Projector identities for a valence-bond solid on a graph of six sites and six bonds

H is a sum over bonds i–j of polynomials in x = Sᵢ·Sⱼ (ħ = 1). Enclose its lowest eigenvalue E₀ for
  (a) spins 1, 2, 2, 1, 1, 1, with x on 1–2; x³ + 14x² + 64x on 2–3; x² + 6x on 3–4, 3–5; x² + 5x on 4–6, 5–6
  (b) spins 1, 3/2, 3/2, 1, 1, 1, with 2x on 1–2; 64x³ + 464x² + 974x on 2–3; 2x² + 7x on 3–4, 3–5; x² + 5x on 4–6, 5–6
  (c) spins 1/2, 2, 5/2, 1, 1, 1, with 2x on 1–2; 2x² + 26x on 2–3; 2x² + 10x on 3–4, 3–5; x² + 5x on 4–6, 5–6

Bounds are rounded outwards (lower ones down, upper ones up). Percentages come from the rounded numbers as printed.

(a) On a bond of total spin S, x = [S(S+1) − sᵢ(sᵢ+1) − sⱼ(sⱼ+1)]/2, which gives each term's whole spectrum:
bonds | S | x | term
1–2 | 1, 2, 3 | −3, −1, 2 | −3, −1, 2
2–3 | 0, 1, 2, 3, 4 | −6, −5, −3, 0, 4 | −96, −95, −93, 0, 544
3–4, 3–5 | 1, 2, 3 | −3, −1, 2 | −9, −5, 16
4–6, 5–6 | 0, 1, 2 | −2, −1, 1 | −6, −4, 6
The least values give E₀ ≥ −3 − 96 + 2·(−9) + 2·(−6) = −129.

Following Affleck, Kennedy, Lieb and Tasaki, split each spin s into 2s spins ½, put m singlets on each bond, and symmetrize each site. A bond then has S ≤ sᵢ + sⱼ − m. Expanding this state in coherent states shows that its ⟨x⟩ is (sᵢ + 1)(sⱼ + 1) times the mean of Ωᵢ·Ωⱼ for unit vectors with the weight Π(1 − Ωᵢ·Ωⱼ)ᵐ. On a bond in no loop, that mean is −m/(m + 2). On a loop of L single bonds it is (u + uᴸ⁻¹)/(1 + 3uᴸ), with u = −1/3. In the valence-bond state,
  1–2: m = 2 and S ≤ 1, so x = −3 and the term is −3
  2–3: m = 2 and S ≤ 2, so (x + 6)(x + 5)(x + 3) = x³ + 14x² + 63x + 90 vanishes and the term is −90 + x, with ⟨x⟩ = 3·3·(−1/2) = −9/2
  3–4, 3–5: m = 1 and S ≤ 2, so (x + 3)(x + 1) = x² + 4x + 3 vanishes and the term is −3 + 2x, with ⟨x⟩ = 2·3·(−5/14) = −15/7
  4–6, 5–6: m = 1 and S ≤ 1, so (x + 2)(x + 1) = x² + 3x + 2 vanishes and the term is −2 + 2x, with ⟨x⟩ = 2·2·(−5/14) = −10/7
This gives ⟨H⟩ = −3 − 189/2 + 2·(−51/7) + 2·(−34/7) = −1705/14 ≤ −121.7857.

Hence −129 ≤ E₀ ≤ −121.7857, a gap of 17% of the combined range of the leftover multiples of x (42). Numerically (uncertified) E₀ ≈ −122.6036, so the lower bound has 89% of the slack.

(b) The spectra are
bonds | S | x | term
1–2 | 1/2, 3/2, 5/2 | −5/2, −1, 3/2 | −5, −2, 3
2–3 | 0, 1, 2, 3 | −15/4, −11/4, −3/4, 9/4 | −1005/2, −1001/2, −993/2, 10539/2
3–4, 3–5 | 1/2, 3/2, 5/2 | −5/2, −1, 3/2 | −5, −5, 15
4–6, 5–6 | 0, 1, 2 | −2, −1, 1 | −6, −4, 6
The least values give E₀ ≥ −5 − 1005/2 + 2·(−5) + 2·(−6) = −1059/2 = −529.5.

In the valence-bond state,
  1–2: m = 2 and S ≤ 1/2, so x = −5/2 and the term is −5
  2–3: m = 1 and S ≤ 2, so (4x + 15)(4x + 11)(4x + 3) = 64x³ + 464x² + 972x + 495 vanishes and the term is −495 + 2x, with ⟨x⟩ = (5/2)·(5/2)·(−1/3) = −25/12
  3–4, 3–5: m = 1 and S ≤ 3/2, so (2x + 5)(x + 1) = 2x² + 7x + 5 vanishes and the term is −5
  4–6, 5–6: m = 1 and S ≤ 1, so (x + 2)(x + 1) = x² + 3x + 2 vanishes and the term is −2 + 2x, with ⟨x⟩ = 2·2·(−5/14) = −10/7
This gives ⟨H⟩ = −5 − 2995/6 + 2·(−5) + 2·(−34/7) ≤ −523.8809.

Hence −529.5 ≤ E₀ ≤ −523.8809, a gap of 23% of the combined range of the leftover multiples of x (24). Numerically E₀ ≈ −524.4510, so the lower bound has 90% of the slack.

(c) The spectra are
bonds | S | x | term
1–2 | 3/2, 5/2 | −3/2, 1 | −3, 2
2–3 | 1/2, 3/2, 5/2, 7/2, 9/2 | −7, −11/2, −3, 1/2, 5 | −84, −165/2, −60, 27/2, 180
3–4, 3–5 | 3/2, 5/2, 7/2 | −7/2, −1, 5/2 | −21/2, −8, 75/2
4–6, 5–6 | 0, 1, 2 | −2, −1, 1 | −6, −4, 6
The least values give E₀ ≥ −3 − 84 + 2·(−21/2) + 2·(−6) = −120.

In the valence-bond state,
  1–2: m = 1 and S ≤ 3/2, so x = −3/2 and the term is −3
  2–3: m = 3 and S ≤ 3/2, so (x + 7)(2x + 11) = 2x² + 25x + 77 vanishes and the term is −77 + x, with ⟨x⟩ = 3·(7/2)·(−3/5) = −63/10
  3–4, 3–5: m = 1 and S ≤ 5/2, so (2x + 7)(x + 1) = 2x² + 9x + 7 vanishes and the term is −7 + x, with ⟨x⟩ = 2·(7/2)·(−5/14) = −5/2
  4–6, 5–6: m = 1 and S ≤ 1, so (x + 2)(x + 1) = x² + 3x + 2 vanishes and the term is −2 + 2x, with ⟨x⟩ = 2·2·(−5/14) = −10/7
This gives ⟨H⟩ = −3 − 833/10 + 2·(−19/2) + 2·(−34/7) = −8051/70 ≤ −115.0142.

Hence −120 ≤ E₀ ≤ −115.0142, a gap of 14% of the combined range of the leftover multiples of x (36). Numerically E₀ ≈ −115.3926, so the lower bound has 92% of the slack.